Two-electron density-matrix bounds for quintet NiO₂, (16e, 11o)

The model geometry, chosen for the quintet, is C2v, with these bond lengths in Å: each Ni–O 1.68. Angle: O1–Ni–O2 134°. H is the Coulomb Hamiltonian of 16 electrons in the 11 natural orbitals of a ⁵A₂ CASSCF/cc-pVDZ solution, with 14 inner orbitals (7 a₁, 3 b₁, 4 b₂) kept full. This finite model is defined by its integrals in double precision, and its lower bounds say nothing about the continuum.

Orbitals (C2v labels; main atomic weights; outer means beyond the valence shells):
1 (a₂): π(Ni–O); O 2p 88%, Ni 3d 12%
2 (a₁): σ(Ni–O); O 2p 57%, Ni 3d 41%
3 (b₁): Ni 3d
4 (a₁): σ*(Ni–O); Ni 3d 56%, O 2p 37%
5 (b₂): σ(Ni–O); O 2p 81%, Ni 3d 17%
6 (a₁): Ni 3d
7 (b₂): σ*(Ni–O); Ni 3d 80%, O 2p 18%
8 (a₁): π*(Ni–O); O 2p 90%
9 (a₂): Ni 3d
10 (b₂): nonbonding; O 2p 99%
11 (a₁): partly outer

The determinant Φ with occupations |22222211110⟩ and unpaired spins up lies at −1656.4649 hartree. E is H's lowest quintet eigenvalue, in millihartree (mEh) from there, and −E will be called the correlation energy. How closely does each positivity condition bound E, and what does it forbid?

Energy bounds are rounded outwards (lower ones down, upper ones up). The gaps and percentages that follow come from the printed numbers, and are rounded down where marked ≥.

⟨H⟩ is linear in the one- and two-electron density matrices (the moments), so its minimum under conditions that every state obeys is a lower bound, here certified in interval arithmetic. The minimizing moments are called the optimum. With annihilators a, occupations n = a†a and their total N, ⟨B†B⟩ ≥ 0 for any linear combination B of monomials aa (D), a†a† (Q) or a†a (G). For aaa (T1) or a†aa (T2), the three-electron terms cancel in ⟨B†B + BB†⟩ ≥ 0. T2′ is ⟨B†B + CC†⟩ ≥ 0, where C is of type a†aa and B adds single annihilators to it. The moments are averaged over the quintet (Ψ's below, too), and obey the sum rules ⟨S²⟩ = 6 and ⟨X(N − 16)⟩ = 0 for X = 1 or a†a. So the 16 electrons form 33 singlet and 87 triplet pairs, and the 6 holes 3 and 12. The 1,075 distinct moments fill blocks of these sizes.
operators | A₁ | A₂ | B₁ | B₂
D, Q, spin 0 | 25 | 13 | 11 | 17
D, Q, spin 1 | 14 | 13 | 11 | 17
G, spin 0 | 39 | 26 | 22 | 34
G, spin 1 | 39 | 26 | 22 | 34
T1, spin 1/2 | 122 | 102 | 98 | 118
T1, spin 3/2 | 36 | 41 | 44 | 44
T2, spin 1/2 | 371 | 308 | 295 | 357
T2, spin 3/2 | 158 | 143 | 142 | 162

H couples Φ by V = 75 mEh to a function with occupations |22221122110⟩ that lies Δ = 387 above it, so those two alone reach about Δ/2 − √(V² + Δ²/4) = −14. Full CI (1,178 ⁵A₂ functions) gives a state Ψ with the leading weights |22222211110⟩ 0.864, |22221122110⟩ 0.042, |21222121120⟩ 0.017, |22122121210⟩ 0.017, |22212121120⟩ 0.013, |22112221210⟩ 0.012 and occupations 1.987, 1.967, 1.963, 1.962, 1.947, 1.898, 1.116, 1.053, 1.049, 1.034, 0.023. Another quintet lies only about 16 mEh higher, so an optimum may resemble a mixture of states more than Ψ. Ψ proves E ≤ −65.08 and is numerically exact, so a lower bound's gap to that is its own slack. Among cheaper upper bounds, CISD (170 functions) gives −60.6, CISDT (611 functions) gives −63.16 and CISDTQ (1,041 functions) gives −65.06, with excitations counted by orbital occupations.

In the ladder, Pauli caps each spin orbital at one electron. An eigenvalue is the least value of a condition's mean square over B with coefficients of norm 1, and the last column has those below −10⁻⁵ of the next two conditions, at each optimum.
conditions | E ≥ | gap | gap over −E | seconds | eigenvalues
D | −25049 | 24983.92 | 38390% | 0.3 | Q −7.0, G −56
D+Pauli | −21574 | 21508.92 | 33050% | 0.4 | Q −1.0, G −13
DQ | −1371 | 1305.92 | 2007% | 0.5 | G −1.3, T1 −0.29
DG | −264.6 | 199.52 | 307% | 0.6 | Q −0.46, T1 −0.45
DQG | −94.6 | 29.52 | 45% | 0.7 | T1 −0.012, T2 −0.019
DQG+T1 | −91.5 | 26.42 | 41% | 1.8 | T2 −0.015, T2′ −0.024
DQG+T2 | −76.46 | 11.38 | 17% | 18 | T1 −0.0042, T2′ −0.0079
DQG+T1+T2 | −76.19 | 11.11 | 17% | 20 | T2′ −0.0079
DQG+T1+T2′ | −70.53 | 5.45 | 8.4% | 20 | –

D alone lets orbital 1 [π(Ni–O)] hold 7.41 electrons, and Pauli closes 14% of the D gap.

The D+Pauli optimum violates Q, for example on orbital 9 [Ni 3d]. For B = a†₉↑a†₉↓, B†B = (1−n₉↑)(1−n₉↓) = 1 − n₉↑ − n₉↓ + n₉↑n₉↓ has the rounded mean 0.000 in Ψ, but −1.000 in that optimum. In all, Q closes 94% of the D+Pauli gap. Imposing this inequality alone gains next to nothing.

The DQ optimum violates G, for example on orbitals 7 [σ*(Ni–O)] and 11 [partly outer]. For B = a†₇↑a₁₁↑, B†B = (1−n₇↑)n₁₁↑ = n₁₁↑ − n₇↑n₁₁↑ has the mean 0.004 in Ψ, but −0.274 in that optimum. In all, G closes 98% of the DQ gap. Imposing this inequality alone gives E ≥ −1367, or 0.3% of the gain from G. All of G on these 2 orbitals gives E ≥ −1364, or 0.5% of that gain.

The DG optimum violates Q, for example on orbital 3 [Ni 3d]. For B = a†₃↑a†₃↓, B†B = (1−n₃↑)(1−n₃↓) = 1 − n₃↑ − n₃↓ + n₃↑n₃↓ has the rounded mean 0.000 in Ψ, but −0.107 in that optimum. In all, Q closes 85% of the DG gap. Imposing this inequality alone gives E ≥ −257.8, or 4.0% of the gain from Q.

The DQG optimum violates T1, for example on orbitals 2 [σ(Ni–O)], 4 [σ*(Ni–O)] and 11 [partly outer]. For B = a₁₁↑a₄↓a₂↑ (braces are anticommutators), {B†, B} = n₂↑n₄↓n₁₁↑ + (1−n₂↑)(1−n₄↓)(1−n₁₁↑) = 1 − n₂↑ − n₄↓ − n₁₁↑ + n₂↑n₄↓ + n₂↑n₁₁↑ + n₄↓n₁₁↑ has the mean 0.004 in Ψ, but −0.005 in that optimum. In all, T1 closes 11% of the DQG gap. Imposing this inequality alone gains next to nothing. All of T1 on these 3 orbitals gives E ≥ −93.7, or 29% of the gain from T1.

The DQG optimum violates T2, for example on orbitals 2, 5 [σ(Ni–O)], 7 [σ*(Ni–O)] and 11 [partly outer]. Take B₁ = a†₅↓a₁₁↑a₇↑ and B₂ = a†₁₁↓a₁₁↑a₂↑.
rounded mean of | Ψ | DQG
{B₁†, B₁} = (1−n₅↓)n₇↑n₁₁↑ + n₅↓(1−n₇↑)(1−n₁₁↑) = n₅↓ − n₅↓n₇↑ − n₅↓n₁₁↑ + n₇↑n₁₁↑ | 0.4385 | 0.3848
{B₂†, B₂} = n₂↑n₁₁↑(1−n₁₁↓) + (1−n₂↑)(1−n₁₁↑)n₁₁↓ | 0.0036 | −0.0008
{B₁†, B₂} = −[n₁₁↑ + (1−n₁₁↑)]a†₇↑a†₁₁↓a₅↓a₂↑ = −a†₇↑a†₁₁↓a₅↓a₂↑ | −0.0068 | −0.0307
The last column's −0.0008 for B₂ is already impossible, and the cross term makes it worse. For B = B₁ + 8B₂, ⟨B†B + BB†⟩ = 0.3848 − 64×0.0008 − 16×0.0307 = −0.1576, against 0.5601 in Ψ. In all, T2 closes 61% of the DQG gap. Imposing this 2×2 block alone gives E ≥ −94.4, or 1.1% of the gain from T2. All of T2 on these 4 orbitals gives E ≥ −93.9, or 3.9% of that gain.

T2 closes 58% of the DQG+T1 gap. Its eigenvalue −0.015 at that optimum belongs to B = 0.23 a†₄↑a₁₁↑a₂↑ − 0.23 a†₅↓a₈↓a₅↑ + 0.19 a†₄↓a₁₁↑a₂↓ + 0.18 a†₈↑a₁₁↑a₆↑ + 0.18 a†₈↓a₁₁↑a₆↓ + …

T2′ closes 51% of the DQG+T1+T2 gap. Its eigenvalue −0.0079 at that optimum belongs to B = 0.85 a₁₁↑ + 0.24 a₆↑ + 0.10 a₈↑ + …

The optima's moments, here and above, are uncertified. In this selection, n with no arrow counts both spins, and S is an orbital's spin.
rounded mean of | Ψ | DQG+T1+T2′ | DQG+T1 | DQG | DQ
n₁ | 1.987 | 1.974 | 1.952 | 1.953 | 1.476
n₂ | 1.967 | 1.948 | 1.931 | 1.928 | 1.690
n₃ | 1.963 | 1.948 | 1.921 | 1.916 | 1.615
n₄ | 1.962 | 1.921 | 1.865 | 1.858 | 1.687
n₅ | 1.947 | 1.919 | 1.876 | 1.870 | 1.749
n₆ | 1.898 | 1.872 | 1.849 | 1.846 | 1.723
n₇ | 1.116 | 1.162 | 1.217 | 1.223 | 1.255
n₈ | 1.053 | 1.073 | 1.109 | 1.115 | 1.500
n₉ | 1.049 | 1.076 | 1.091 | 1.099 | 1.411
n₁₀ | 1.034 | 1.076 | 1.142 | 1.145 | 1.288
n₁₁ | 0.023 | 0.030 | 0.047 | 0.048 | 0.605
a†₁₁↑a†₁₁↓a₄↓a₄↑ | −0.044 | −0.051 | −0.087 | −0.096 | 0.022
a†₁₁↑a†₁₁↓a₂↓a₂↑ | −0.030 | −0.033 | −0.055 | −0.059 | −0.302
a†₁₁↑a†₁₁↓a₅↓a₅↑ | −0.014 | −0.016 | −0.040 | −0.035 | −0.052
S₉·S₁₀ | 0.229 | 0.214 | 0.204 | 0.199 | 0.132
S₈·S₁₀ | 0.228 | 0.214 | 0.198 | 0.197 | 0.001

So −70.53 ≤ E ≤ −65.08. CISD provably holds at least 60.6/94.6 ≥ 64.0% of the correlation energy by DQG, and 60.6/70.53 ≥ 85.9% by DQG+T1+T2′.